Moment bounds for a linear trimer of e_g ions with six electrons

The cluster has six orbitals and six electrons, with model parameters in eV:
- ions A and C: orbitals z² and x²−y² at ε = 0, with z² raised by 1; U = 1.5, J = 0.3
- ion B: orbitals z² and x²−y² at ε = −2, with z² raised by 1; U = 1.5, J = 0.3
Each atom has Σ εᵢnᵢ + U Σ nᵢ↑nᵢ↓, plus Kanamori's (U − 5J/2)nᵢnⱼ − 2J Sᵢ·Sⱼ + J(c†ᵢ↑c†ᵢ↓cⱼ↓cⱼ↑ + h.c.) for each pair of its orbitals. The hopping −t Σσ (c†ᵢσ cⱼσ + h.c.) has t = 0.6 for A(z²)–B(z²) and B(z²)–C(z²); t = 0.3 for A(x²−y²)–B(x²−y²) and B(x²−y²)–C(x²−y²).

E(S) is this finite model's lowest energy with total spin S, measured from −0.54 eV, the rounded minimum without hopping. Do high-degree operators on single atoms or bilinears between atoms give the better lower bound?

Bounds are rounded outwards (lower ones down, upper ones up, after a tiny safety margin that can shift even round values). Gaps and percentages come from the printed numbers, and those marked ≤ are rounded up.

Writing n(s) for n electrons with spin s, the interacting atoms have these lowest energies at and near their fillings:
- A and C: 0(0) at 0; 1(1/2) at 0; 2(0) at 1.456; 2(1) at 1.6; 3(1/2) at 4
- B: 2(0) at −2.544; 2(1) at −2.4; 3(1/2) at −2; 4(0) at 0

Without hopping, a lowest state has 1(1/2) on A, 3(1/2) on B and 2(0) on C, at −2 + 1.456. With it, numerical eigenvectors give E(0) ≤ −1.2637, E(1) ≤ −1.2287, E(2) ≤ −0.4275 and E(3) ≤ 1.3401. For certified lower bounds we minimize ⟨H⟩ over symmetric moments that make ⟨X†Y⟩ positive semidefinite for X and Y in one list for the whole cluster, in a state annihilated by Σnᵢ − 6, by the total Sᶻ − S and S⁺, and by operators that lead to an impossible sector. The list always has 1, c, c† and the bilinears within each atom.

One route adds the bilinears between atoms, which gives the D, Q and G conditions. The other makes each interacting atom's density matrix positive, and adds the spin-½ parts of its cubic operators c†cc and quintic ones c†c†ccc, with adjoints, in which just one orbital, a hopping one, appears an odd number of times. For example, with A's orbitals numbered in order, the commutator of c₁↑ with that atom's energy is c₁↑ + 1.5n₁↓c₁↑ + 0.6n₂↑c₁↑ + 0.9n₂↓c₁↑ − 0.3S⁻₂c₁↓ + 0.3c†₁↓c₂↓c₂↑. Spin dressing adds Sᶻc↑ + S⁻c↓, with an ion's spin and another atom's hopping electron.

constraints | moments for each S | seconds | E(0) ≥ | E(1) ≥ | E(2) ≥ | gap/|E(0)|
atomic density matrices | 57, 114, 114 | 0.4 | −1.870 | −1.694 | −0.4782 | 48%
those + cubic | 133, 266, 266 | 0.7 | −1.3136 | −1.2565 | −0.4321 | 3.9%
those + cubic + quintic | 305, 610, 610 | 1.5 | −1.2994 | −1.2482 | −0.4311 | 2.8%
DQG | 117, 274, 274 | 0.7 | −1.2990 | −1.2377 | −0.4276 | 2.8%
DQG + atomic density matrices | 123, 284, 284 | 1.2 | −1.2990 | −1.2377 | −0.4276 | 2.8%
both routes | 347, 732, 732 | 2.7 | −1.2798 | −1.2331 | −0.4276 | 1.3%
both + spin dressing | 437, 930, 930 | 5.4 | −1.2763 | −1.2314 | −0.4276 | 1.0%

For the singlet, which hopping takes down to −1.26 eV, the two routes do about equally well. The trial states put the triplet 35 meV above the singlet, and the table proves at least 32.3 meV. These are some uncertified optimal moments for S = 0, each rounded on its own, where a hop is Σσ (c†c + h.c.).

mean of | first row | with cubic | DQG | last row | trial state, symmetrized
electrons in A(z²) | 0.441 | 0.393 | 0.387 | 0.381 | 0.375
electrons in A(x²−y²) | 1.111 | 1.069 | 1.074 | 1.067 | 1.066
electrons in B(z²) | 1.117 | 1.261 | 1.243 | 1.251 | 1.252
electrons in B(x²−y²) | 1.777 | 1.815 | 1.835 | 1.853 | 1.865
spin squared on A | 1.205 | 1.070 | 1.071 | 1.066 | 1.061
spin squared on B | 0.882 | 0.612 | 0.581 | 0.555 | 0.539
hop A(z²)–B(z²) | 1.405 | 1.268 | 1.273 | 1.278 | 1.283
hop A(x²−y²)–B(x²−y²) | 0.890 | 0.664 | 0.584 | 0.571 | 0.543
spin product of A and B | −0.441 | −0.306 | −0.290 | −0.278 | −0.270

Scaling every hopping changes the comparison as follows, leaving out rows with a trial energy above −0.005 eV.

S | factor | E(S) ≤ | with cubic | gap | DQG | gap
0 | 0.25 | −0.0421 | −0.0947 | 125% | −0.181 | 330%
0 | 0.5 | −0.3972 | −0.4343 | 9.3% | −0.4320 | 8.8%
0 | 2 | −3.3043 | −3.417 | 3.4% | −3.3430 | 1.2%
0 | 4 | −7.9377 | −8.109 | 2.2% | −7.9691 | 0.40%
1 | 0.25 | −0.0457 | −0.0730 | 60% | −0.1266 | 177%
1 | 0.5 | −0.3862 | −0.4095 | 6.0% | −0.3937 | 1.9%
1 | 2 | −3.1175 | −3.1522 | 1.1% | −3.1272 | 0.31%
1 | 4 | −7.3643 | −7.4534 | 1.2% | −7.3732 | 0.12%
2 | 0.5 | −0.036647 | −0.03764 | 2.7% | −0.036648 | ≤0.01%
2 | 2 | −1.42639 | −1.5049 | 5.5% | −1.42640 | ≤0.01%
2 | 4 | −4.51695 | −4.5326 | 0.35% | −4.51696 | ≤0.01%